Local energies of the spin-(½, 1) XY chain with a field along z

Each cell n ∈ ℤ has spins aₙ and bₙ of lengths ½ and 1 (ħ = 1), and

H = Σₙ [−aˣₙbˣₙ − bˣₙaˣₙ₊₁ − 0.25 (aʸₙbʸₙ + bʸₙaʸₙ₊₁) − aᶻₙ − bᶻₙ].

Bound the ground-state energy per cell, e, by Barta's inequality with Jastrow functions.

Bounds are rounded outwards (lower ones down, upper ones and ⟨H⟩ up). Gaps come from the printed bounds.

No off-diagonal element in the z basis is positive. The ground state is then nonnegative, so for any ψ > 0, e is an average of the local energy Hψ/ψ per cell over configurations, and at least its minimum. For spins of length s and z component m, put ψ = φ Π √binomial(2s, s + m). A step from m to m ± 1 then contributes s ∓ m in place of a square root. A pattern lists the sites in the order a₁, b₁, a₂, … and repeats. In patterns, +, 0 and − are m = 1, 0 and −1.

For φ = 1 the local energy is −2.25 on ↑+, −1.5 on ↑0, −0.75 on ↑−, −1.75 on ↓+, −1.875 on ↑+↑0 and −2 on ↑+↓+, and a search of all patterns finds nothing lower than −2.25.

For φ = Πₙ u^(aᶻₙ) v^(bᶻₙ), lowering aᶻₙ and lowering bᶻₙ multiplies φ by u⁻¹ v⁻¹; lowering aᶻₙ and raising bᶻₙ, by u⁻¹ v; lowering bᶻₙ and lowering aᶻₙ₊₁, by u⁻¹ v⁻¹; lowering bᶻₙ and raising aᶻₙ₊₁, by u v⁻¹.

pattern | local energy | at u = 5/3, v = 5/2
↑+ | −1.5 − 0.75u⁻¹v⁻¹ | −1.6800
↑0 | −0.5 − 0.375u⁻¹v⁻¹ − 0.625u⁻¹v | −1.5275
↑− | 0.5 − 1.25u⁻¹v | −1.3750
↓+ | −0.5 − 1.25uv⁻¹ | −1.3333
↓0 | 0.5 − 0.625uv⁻¹ − 0.375uv | −1.4792
↓− | 1.5 − 0.75uv | −1.6250
↑+↑0 | −1 − 0.5625u⁻¹v⁻¹ − 0.3125u⁻¹v | −1.6038

Each piece of the local energy depends on at most two consecutive spins, so a configuration is a path through overlapping words, and the lowest is a cycle. The table shows a few, including the lowest from a search of them all, the pattern ↑+, so e ≥ −1.68.

For φ = Πₙ u^(aᶻₙ) v^(bᶻₙ) w^(2 (aᶻₙbᶻₙ + bᶻₙaᶻₙ₊₁)) t^((bᶻₙ)²), lowering aᶻₙ and lowering bᶻₙ multiplies φ by u⁻¹ v⁻¹ w^(−2bᶻₙ₋₁ − 2bᶻₙ − 2aᶻₙ₊₁ + 1) t^(−2bᶻₙ + 1); lowering aᶻₙ and raising bᶻₙ, by u⁻¹ v w^(−2bᶻₙ₋₁ − 2bᶻₙ + 2aᶻₙ₊₁ − 1) t^(2bᶻₙ + 1); lowering bᶻₙ and lowering aᶻₙ₊₁, by u⁻¹ v⁻¹ w^(−2aᶻₙ − 2bᶻₙ − 2bᶻₙ₊₁ + 1) t^(−2bᶻₙ + 1); lowering bᶻₙ and raising aᶻₙ₊₁, by u v⁻¹ w^(−2aᶻₙ + 2bᶻₙ + 2bᶻₙ₊₁ − 1) t^(−2bᶻₙ + 1).

pattern | local energy | at u = 22/13, v = 5/2, w = 20/19, t = 17/16
↑+ | −1.5 − 0.75u⁻¹v⁻¹w⁻⁴t⁻¹ | −1.6359
↑0 | −0.5 − 0.375u⁻¹v⁻¹t − 0.625u⁻¹vt | −1.5752
↑− | 0.5 − 1.25u⁻¹vw⁴t⁻¹ | −1.6338
↓+ | −0.5 − 1.25uv⁻¹w⁴t⁻¹ | −1.4777
↓0 | 0.5 − 0.625uv⁻¹t − 0.375uvt | −1.6352
↓+↓0 | −0.625uv⁻¹w²t⁻¹ − 0.3125uv⁻¹w²t − 0.1875uvw²t | −1.6242
↑0↓+↓0 | −1/6 − 0.125(u⁻¹v⁻¹w²t + uvw⁴t) − (5/24)(u⁻¹vw⁻²t + uv⁻¹t) − (5/12)uv⁻¹w²t⁻¹ | −1.6304

With words of four spins, the search finds no cycle below the pattern ↑+, so e ≥ −1.6359.

A matrix-product state of bond dimension 32 gives e ≤ −1.6000. Each row below optimizes one factor for every product of z components of its type. Distances count places in the order above. The factors printed above were simplified, so a row of the same type can do better. A gap is the distance to −1.6000 as a fraction of |e| ≈ 1.6000.

products | factors | e ≥ | gap | some lowest patterns | ⟨H⟩ in ψ | time
one site | 3 | −1.661 | 3.8% | ↑+, ↑0, ↓0 | −1.566 | 0.02 s
pairs, distance ≤ 1 | 5 | −1.6352 | 2.2% | ↑+, ↑−, ↓0 | −1.584 | 0.02 s
pairs, distance ≤ 2 | 7 | −1.629 | 1.8% | ↑+, ↑−, ↑+↓0 | −1.584 | 0.03 s
pairs, distance ≤ 3 | 9 | −1.628 | 1.8% | ↑+, ↑−, ↑+↑0↓+↓0 | −1.585 | 0.05 s
pairs, distance ≤ 4 | 11 | −1.627 | 1.7% | ↑+, ↑+↑+↓0, ↑+↑0↓+ | −1.585 | 0.2 s
degree ≤ 4, distance ≤ 1 | 7 | −1.634 | 2.1% | ↑+, ↑0, ↑− | −1.584 | 0.02 s
degree ≤ 4, distance ≤ 2 | 17 | −1.619 | 1.2% | ↑+, ↑0, ↓+ | −1.589 | 0.1 s

So local energies and that state give −1.619 ≤ e ≤ −1.6000. The lower bound comes from the optimized factors of the row “degree ≤ 4, distance ≤ 2”, by a separate certificate that is not printed. For comparison, locally translation-invariant density matrices on six spins give e ≥ −1.6076 (0.2 s), a gap of 0.0076, which is 2.5 times narrower than the 0.0190 of local energies. Altogether, with those density matrices, −1.6076 ≤ e ≤ −1.6000.